Casimir inequalities for the spin-(1, ½, 1, ½, 2) Heisenberg chain of linked pentagons

Each cell n ∈ ℤ has spins aₙ, bₙ, cₙ, dₙ and fₙ of lengths 1, ½, 1, ½ and 2 (ħ = 1), and

H = Σₙ [4 (aₙ·bₙ + bₙ·dₙ + dₙ·fₙ + aₙ·cₙ + cₙ·fₙ) + fₙ·aₙ₊₁].

Bound the ground-state energy per cell, e, in exact rationals by adding angular momenta.

Bounds and percentage ranges are rounded outwards (lower ends down, upper ends up), but a fraction's decimal after ≈ is rounded to the nearest. The gap and percentages come from the printed bounds.

Averaged over n, let x = ⟨aₙ·bₙ⟩, y = ⟨bₙ·dₙ⟩, z = ⟨dₙ·fₙ⟩, u = ⟨aₙ·cₙ⟩, v = ⟨cₙ·fₙ⟩ and w = ⟨fₙ·aₙ₊₁⟩, so that e = 4x + 4y + 4z + 4u + 4v + w. A block here is two groups of spins, with one coupling inside each and one between them. The pairs in a group of total length A add up to [A(A + 1) − Σs(s + 1)]/2, and groups of lengths A ≥ B have a scalar product in [−B(A + 1), AB]. A block's lowest level is a linear inequality on the means, and a linear program combines these.

Single bonds give x ≥ −1, y ≥ −3/4, z ≥ −3/2, u ≥ −2, v ≥ −3 and w ≥ −3, so e ≥ −4 − 3 − 6 − 8 − 12 − 3 = −36.

Blocks of three spins:
- a₂·(f₁ + b₂) ≥ −1×(5/2 + 1), so x + w ≥ −7/2 (the last optimum had −4).
- d₁·(b₁ + f₁) ≥ −½×(5/2 + 1), so y + z ≥ −7/4 (was −9/4).
- c₁·(a₁ + f₁) ≥ −1×(3 + 1), so u + v ≥ −4 (was −5).
Then e = 3x + (x + w) + 4(y + z) + 4(u + v) ≥ −3 − 7/2 − 7 − 16 = −59/2 = −29.5. An optimal point is x = −1, y = −1/4, z = −3/2, u = −3/2, v = −5/2, w = −5/2. Such blocks of four, five or six gain nothing in x, y, z, u, v and w alone.

Bring in the uncoupled p = ⟨bₙ·fₙ⟩ and q = ⟨aₙ·fₙ⟩, which must cancel in the end:
- With a₁ + b₁ of length ½ or 3/2, −3 f₁·(a₁ + b₁) + 4 a₁·b₁ is at least −3 − 4 = −7 or −9 + 2 = −7, so 4x − 3p − 3q ≥ −7.
- With b₁ + f₁ of length 3/2 or 5/2, 5 d₁·(b₁ + f₁) + b₁·f₁ is at least −25/4 − 3/2 = −31/4 or −35/4 + 1 = −31/4, so 5y + 5z + p ≥ −31/4.
- With a₁ + f₁ of length 1, 2 or 3, 3 c₁·(a₁ + f₁) + a₁·f₁ is at least −6 − 3 = −9, −9 − 1 = −10 or −12 + 2 = −10, so 3u + 3v + q ≥ −10.
Then e = (29/15)x + (x + w) + (4/15)(4x − 3p − 3q) + (4/5)(5y + 5z + p) + (8/5)(u + v) + (4/5)(3u + 3v + q) ≥ −29/15 − 7/2 − 28/15 − 31/5 − 32/5 − 8 = −279/10 = −27.9. An optimal point is x = −1, y = 1/20, z = −7/5, u = −1, v = −3, w = −5/2, p = −1, q = 2.

Bring in the uncoupled r = ⟨aₙ·dₙ⟩, which must cancel in the end:
- With a₁ + b₁ and d₁ + f₁ of lengths (½, 3/2), (½, 5/2), (3/2, 3/2) or (3/2, 5/2), −5 (a₁ + b₁)·(d₁ + f₁) + 5 a₁·b₁ + 3 d₁·f₁ is at least −15/4 − 5 − 9/2 = −53/4, −25/4 − 5 + 3 = −33/4, −45/4 + 5/2 − 9/2 = −53/4 or −75/4 + 5/2 + 3 = −53/4, so 5x − 5y + 3z − 5p − 5q − 5r ≥ −53/4.
- With b₁ + d₁ of length 0 or 1, (a₁ + f₁)·(b₁ + d₁) + 4 b₁·d₁ is at least 0 − 3 = −3 or −4 + 1 = −3, so x + 4y + z + p + r ≥ −3.
Then e = (1/3)x + (4/15)(5x − 5y + 3z − 5p − 5q − 5r) + (4/3)(x + 4y + z + p + r) + (x + w) + (28/15)z + (4/3)(3u + 3v + q) ≥ −1/3 − 53/15 − 4 − 7/2 − 14/5 − 40/3 = −55/2 = −27.5. An optimal point is x = −1, y = 1/4, z = −3/2, u = −1, v = −3, w = −5/2, p = −1, q = 2, r = −1/2.

All two-group blocks of up to six among seven consecutive spins (ordered a₁, b₁, c₁, d₁, f₁, a₂, …), with 30 unknowns, stay at −55/2. The uncoupled p, q and r were picked with hindsight, by trying subsets of the means in this program's certificate.

From above, take products of blocks in which two groups at full length are coupled to their least total spin. The projection theorem gives the moments, and a bond between blocks has their product. Periods of 1 and 2 cells were searched.
- Single spins, repeated every two cells: point a₁, f₁, b₂, c₂, d₂ up and b₁, c₁, d₁, a₂, f₂ down. Then x = −1/2, y = 1/4, z = −1, u = −1, v = −2 and w = −2, so e ≤ −19.
- Pairs, repeated every two cells: couple a₁ with b₁ to total spin ½, pointing up, so that ⟨a₁·b₁⟩ = −1, ⟨aᶻ₁⟩ = 2/3 and ⟨bᶻ₁⟩ = −1/6; likewise a₂ with b₂, pointing down; couple f₁ with c₁ to total spin 1, pointing up, so that ⟨c₁·f₁⟩ = −3, ⟨fᶻ₁⟩ = 3/2 and ⟨cᶻ₁⟩ = −1/2; likewise f₂ with c₂, pointing down; point d₂ up and d₁ down. Then x = −1, y = 1/12, z = −3/4, u = −1/3, v = −3 and w = −1, so e ≤ −21.
- Up to five spins, repeated every two cells: couple a₁ + f₁ (spin 3) with b₁ + c₁ + d₁ (spin 2) to total spin 1, pointing up, so that, for example, ⟨a₁·b₁⟩ = −2/3, ⟨c₁·f₁⟩ = −8/3, ⟨a₁·c₁⟩ = −4/3, ⟨aᶻ₁⟩ = 2/3, ⟨fᶻ₁⟩ = 4/3, ⟨cᶻ₁⟩ = −1/2 and ⟨bᶻ₁⟩ = −1/4; likewise a₂ + f₂ with b₂ + c₂ + d₂, pointing down. Then x = −2/3, y = 1/4, z = −4/3, u = −4/3, v = −8/3 and w = −8/9, so e ≤ −215/9 ≈ −23.8889.

Numerically, locally translation-invariant density matrices on 8 spins certify e ≥ −26.487 (2 s for the best cluster tried), and a matrix-product state of bond dimension 32 certifies e ≤ −26.248 (1 s). The gap between the rational bounds −55/2 and −215/9 is 3.61, about 14% of |e| ≈ 26.248. By the numerical bounds, the rational lower bound's own error is 28 to 35% of that gap.

The matrix-product state has x = −0.9425, y = 0.0884, z = −1.4921, u = −1.0544, v = −2.7170, w = −1.7779, p = −0.5951, q = 1.3843 and r = −0.2278 (uncertified). Its excess over −55/2 is the sum of each inequality's slack times its multiplier:

inequality | slack | multiplier | product
x ≥ −1 | 0.0575 | 1/3 | 0.0192
5x − 5y + 3z − 5p − 5q − 5r ≥ −53/4 | 0.8122 | 4/15 | 0.2166
x + 4y + z + p + r ≥ −3 | 0.0961 | 4/3 | 0.1281
x + w ≥ −7/2 | 0.7796 | 1 | 0.7796
z ≥ −3/2 | 0.0079 | 28/15 | 0.0147
3u + 3v + q ≥ −10 | 0.0701 | 4/3 | 0.0935

These products, from the rounded means, add up to 1.2517.

With coupling J on the w bonds, e = 4x + 4y + 4z + 4u + 4v + Jw. Leaving out the uncoupled pairs, the inequalities above give:

J | optimal x, y, z, u, v, w | e ≥
0 to 4 | −1, −1/4, −3/2, −1, −3, −5/2 | −27 − (5/2)J
4 to 16 | −1/2, −3/4, −1, −1, −3, −3 | −25 − 3J